Ground-state bootstrap of a chain of quartic oscillators

On the whole of ℝ³, with ħ = 1, H = ½(p_x² + p_y² + p_z²) + V and
  V = 0.5(x² + y² + z²) + 0.25(x⁴ + y⁴ + z⁴) + 0.5[(x² − y²)² + (y² − z²)²].
Bound the ground energy E₀ on both sides.

Bounds, including derived ones, are rounded outwards (lower ones down, upper ones up). Widths, growth factors and percentages come from the printed numbers, and keep two significant digits.

Expanded, V = 0.75x⁴ − x²y² + 1.25y⁴ − y²z² + 0.75z⁴ + 0.5x² + 0.5y² + 0.5z². The ground state is invariant under z → −z, y → −y, x → −x and (x, z) → (z, x). The partial derivatives of V are
  V_x = 3x³ − 2xy² + x
  V_y = −2x²y + 5y³ − 2yz² + y
  V_z = −2y²z + 3z³ + z
Stationarity, ⟨[H, O]⟩ = 0, gives
  O = xp_x: ⟨p_x²⟩ = 3⟨x⁴⟩ − 2⟨x²y²⟩ + ⟨x²⟩
  O = yp_y: ⟨p_y²⟩ = −2⟨x²y²⟩ + 5⟨y⁴⟩ − 2⟨y²z²⟩ + ⟨y²⟩
So E₀ = ⟨ε⟩, with ε = 2.25x⁴ − 3x²y² + 3.75y⁴ − 3y²z² + 2.25z⁴ + x² + y² + z².

Every state has ⟨O†O⟩ ≥ 0, and the ground state also has ⟨O†[H, O]⟩ ≥ 0, as O cannot lower its energy. For O = ∂_x + W, with a polynomial W, these are ⟨P⟩ ≥ 0 and ⟨N⟩ ≥ 0, where
  P = xV_x + W² − W_x, N = ½V_xx − 2WV_x + 0.5|∇W|², and likewise in the other variables.

From below:
  O = ∂_x + 1.2x: P₁ = 3x⁴ − 2x²y² + 2.44x² − 1.2
  O = ∂_y + 1.2y: P₂ = −2x²y² + 5y⁴ − 2y²z² + 2.44y² − 1.2
  O = ∂_z + 1.2z: P₃ = −2y²z² + 3z⁴ + 2.44z² − 1.2
  ε − 0.5P₁ − 0.5P₂ − 0.5P₃ = 0.75x⁴ − x²y² + 1.25y⁴ − y²z² + 0.75z⁴ − 0.22x² − 0.22y² − 0.22z² + 1.8
This equals 1.63 + vᵀGv, where the positive pivots of G's Gaussian elimination show that it is a sum of squares:
  v = (z², y², x², 1), G = [0.75, −0.5, 0, −0.11; −0.5, 1.25, −0.5, −0.11; 0, −0.5, 0.75, −0.11; −0.11, −0.11, −0.11, 0.17], pivots ≈ 0.75, 0.92, 0.48, 0.025
Hence E₀ ≥ 1.63.

From above:
  O = ∂_x + 2.5x: N₄ = −15x⁴ + 10x²y² − 0.5x² − y² + 3.625
  O = ∂_y + 3.1y: N₅ = 12.4x²y² − 31y⁴ + 12.4y²z² − x² + 1.3y² − z² + 5.305
  O = ∂_z + 2.5z: N₆ = 10y²z² − 15z⁴ − y² − 0.5z² + 3.625
  −ε − 0.3N₄ − 0.2N₅ − 0.3N₆ = 2.25x⁴ − 2.48x²y² + 2.45y⁴ − 2.48y²z² + 2.25z⁴ − 0.65x² − 0.66y² − 0.65z² − 3.236
This equals −3.8 + vᵀGv:
  v = (z², y², x², 1), G = [2.25, −1.24, 0, −0.325; −1.24, 2.45, −1.24, −0.33; 0, −1.24, 2.25, −0.325; −0.325, −0.33, −0.325, 0.564], pivots ≈ 2.3, 1.8, 1.4, 0.033
Hence E₀ ≤ 3.8.

Give weight 1 to x, y and z and weight 2 to each momentum. Both conditions, for all O up to a total weight, and stationarity, for products of two such O, form a semidefinite program in the moments. Its least and greatest ⟨H⟩ bound E₀, and its duals are checked exactly. The width between the bounds is relative to the zero-point energy, E₀ − min V ≈ 2.20.

constraints | free moments | lower | upper | width | seconds
⟨V⟩ with position moments only | 6 | 0 | none | — | 0.02
weight 2, without ⟨O†[H, O]⟩ ≥ 0 | 6 | 1.65 | none | — | 0.03
weight 2 (13 operators) | 6 | 1.65 | 3.62 | 0.90 | 0.05
weight 3 (32 operators) | 14 | 2.1982 | 2.268 | 0.032 | 0.1
weight 4 (71 operators) | 27 | 2.204037 | 2.2055 | 6.7×10⁻⁴ | 0.3
weight 5 (140 operators) | 49 | 2.20412630 | 2.2041315 | 2.4×10⁻⁶ | 0.8
weight 6 (259 operators) | 81 | 2.20412707 | 2.20412711 | 1.8×10⁻⁸ | 4

Trial states give E₀ ≤ 2.2093 (Hartree product) and E₀ ≤ 2.20412709 (24 oscillator states a variable). The bootstrap's upper bound passes the first at weight 4.

With constraints left out at weight 4, each bound's distance from the opposite end of the best interval, [2.20412707, 2.20412709], grows by the factor in brackets:

restriction | lower | upper
momenta appear in no product | 2.190 (×160) | 3.62 (×1000)
no O above weight 2 mixes variables | 2.167 (×410) | 2.31 (×77)
⟨O†O⟩ only without momenta | 1.75 (×5000) | 2.36 (×110)
⟨O†[H, O]⟩ ≥ 0 only to weight 3, stationarity kept | 2.1982 (×66) | 2.268 (×47)
⟨O†O⟩ only to weight 3 | 2.1988 (×59) | 2.226 (×16)

The same constraints bound other means. The further columns are uncertified.

mean of | certified at weight 4 | a loose optimum at weight 2, without ⟨O†[H, O]⟩ ≥ 0 | Hartree product state
x² | [0.29778, 0.29859] | 0.42 | 0.30
y² | [0.2734, 0.2748] | 0.42 | 0.27
x²y² | [0.08686, 0.08765] | 0.18 | 0.081
x²z² | [0.08893, 0.08980] | 0.18 | 0.088
x⁴ | [0.24351, 0.24398] | 0.18 | 0.24
p_x² | [0.85453, 0.85533] | 0.60 | 0.86

O = x − 0.07x³ + 0.05xy² has zero mean, ⟨O[H, O]⟩ ≤ 0.4564 and ⟨O²⟩ ≥ 0.2734, so E₁ − E₀ ≤ 1.670 (diagonalization gives 1.663). A Gaussian with variances 0.29, 0.26 and 0.29 gives E₀ ≤ 2.2440, above the best upper bound by 1.8% of the zero-point energy. The harmonic approximation min V + ½Σω, with min V ≈ 0 and ω ≈ 1, 1, 1, gives 1.5, which is provably too low.